The mixture A₅B₃C₂ in a three-dimensional trap, with Coulomb forces

Five bosons A of mass 2, three bosons B of mass 2 and two bosons C of mass 3 move in ℝ³, each with p²/2m + ½mx² (ħ = ω = 1). A pair at distance r has V = 0.25/r for AA, V = 0.5/r for AB, V = 0.75/r for AC, V = 1/r for BB, V = 1.5/r for BC and V = 2.25/r for CC. E is the ground-state energy.

Bounds, including those on the pairs' levels, are rounded outwards (lower ones down, upper ones up). The gap and its percentage come from the printed numbers.

The total mass is 10 + 6 + 6 = 22. Post's identity makes H − 3/2 a sum of pair terms ½wp² + ½kr² + V, with k = mm′/22 and w = (m + m′)²/(22mm′). Bazley's projection certifies their levels.
pair | number | k | w | √(wk) | first order | level ≥
AA | 10 | 2/11 | 2/11 | 0.1818 | 0.2727 + 0.2821 | 0.5135
AB | 15 | 2/11 | 2/11 | 0.1818 | 0.2727 + 0.5642 | 0.7033
AC | 10 | 3/11 | 25/132 | 0.22727 | 0.3409 + 0.9271 | 1.0104
BB | 3 | 2/11 | 2/11 | 0.1818 | 0.2727 + 1.1284 | 1.0134
BC | 6 | 3/11 | 25/132 | 0.22727 | 0.3409 + 1.8541 | 1.4778
CC | 1 | 9/22 | 2/11 | 0.2727 | 0.4091 + 3.1094 | 2.1541
So E ≥ 1.5 + 10 × 0.5135 + 15 × 0.7033 + 10 × 1.0104 + 3 × 1.0134 + 6 × 1.4778 + 2.1541 = 41.3496.

The internal kinetic energy of A₅, B₃ and C₂ can be reshared, since any normalized mix of pᵢ − P/N, pⱼ − P′/N′ and two species' relative momentum is conjugate to r, with P and P′ their total momenta. A share s from N bosons of total mass M gives like pairs w = 4s/M, and n unlike pairs √w = Σ√(s(N − 1)²/Mn) + √((M + M′)²/22MM′n). A gives 0.52 (was 5/11) to AA, 0.25 (was 3/11) to AB and 0.23 (was 3/11) to AC; B gives 0.49 (was 5/11) to AB, 0.26 (was 3/11) to BB and 0.25 (was 3/11) to BC; C gives 0.48 (was 5/11) to AC, 0.26 (was 3/11) to BC and 0.26 (was 3/11) to CC (1.2 s to optimize).
pair | w, rounded down | √(wk) | first order | level ≥
AA | 0.52 × 2/5 ≥ 0.20800 | 0.19447 | 0.2917 + 0.2728 | 0.5275
AB | [√(0.25 × 8/75) + √(0.49 × 2/45) + √(32/2475)]² ≥ 0.18026 | 0.18104 | 0.2716 + 0.5654 | 0.7026
AC | [√(0.23 × 4/25) + √(0.48 × 1/60) + √(16/825)]² ≥ 0.17685 | 0.2196 | 0.3294 + 0.9431 | 1.0030
BB | 0.26 × 2/3 ≥ 0.17333 | 0.1775 | 0.2663 + 1.1419 | 1.0094
BC | [√(0.25 × 1/9) + √(0.26 × 1/36) + √(1/33)]² ≥ 0.18124 | 0.2223 | 0.3335 + 1.8746 | 1.4732
CC | 0.26 × 2/3 ≥ 0.17333 | 0.26629 | 0.3994 + 3.1468 | 2.1483
Now E ≥ 1.5 + 10 × 0.5275 + 15 × 0.7026 + 10 × 1.0030 + 3 × 1.0094 + 6 × 1.4732 + 2.1483 = 41.3597.

From above take exp(−½Σar²), with a = 0.13 for AA, 0.1 for AB, 0.13 for AC, 0.05 for BB, 0.044 for BC and 0.022 for CC. A pair has ⟨r²⟩ = (3/2)R and ⟨1/r⟩ = 2/√(πR), where R is its resistance in a network of conductances a. Modes within A have stiffness 5 × 0.13 + 3 × 0.1 + 2 × 0.13 = 1.21, within B have stiffness 5 × 0.1 + 3 × 0.05 + 2 × 0.044 = 0.738 and within C have stiffness 5 × 0.13 + 3 × 0.044 + 2 × 0.022 = 0.826. Energies are rounded up.
pair | R | (3/4)a(1/m + 1/m′) | (3/4)kR | ⟨V⟩ | all such pairs
AA | 2/1.21 ≈ 1.6529 | 0.0975 | 0.2254 | 0.2195 | 5.4240
AB | (4/5)/1.21 + (2/3)/0.738 + 1/1.719 ≈ 2.146 | 0.0750 | 0.2927 | 0.3852 | 11.2935
AC | (4/5)/1.21 + (1/2)/0.826 + 1/1.5245 ≈ 1.9224 | 0.0813 | 0.3933 | 0.6104 | 10.8500
BB | 2/0.738 ≈ 2.710 | 0.0375 | 0.3696 | 0.6855 | 3.2778
BC | (2/3)/0.738 + (1/2)/0.826 + 1/0.9604 ≈ 2.550 | 0.0275 | 0.5216 | 1.0600 | 9.6546
CC | 2/0.826 ≈ 2.42131 | 0.0110 | 0.7430 | 1.6316 | 2.3856
With the centre of mass, E ≤ 44.3855.

So 41.3597 ≤ E ≤ 44.3855. The gap 3.0258 is 13% of the trial state's Σ|⟨V⟩| = 24.1, and resharing gained little. Gaussians of the unrounded widths overshoot the reshared levels by totals of 0.1178 for AA, 0.5744 for AB, 0.6969 for AC, 0.2810 for BB, 0.9703 for BC and 0.2800 for CC, leaving 0.1054 for the trial state's extra kinetic energy and rounding.

Scaling every V gives:
V for AB | A's share to AB | Post | reshared | upper
0.1/r | 0.26 | 21.794 | 21.809 | 22.098
2/r | 0.27 | 88.952 | 88.953 | 101.857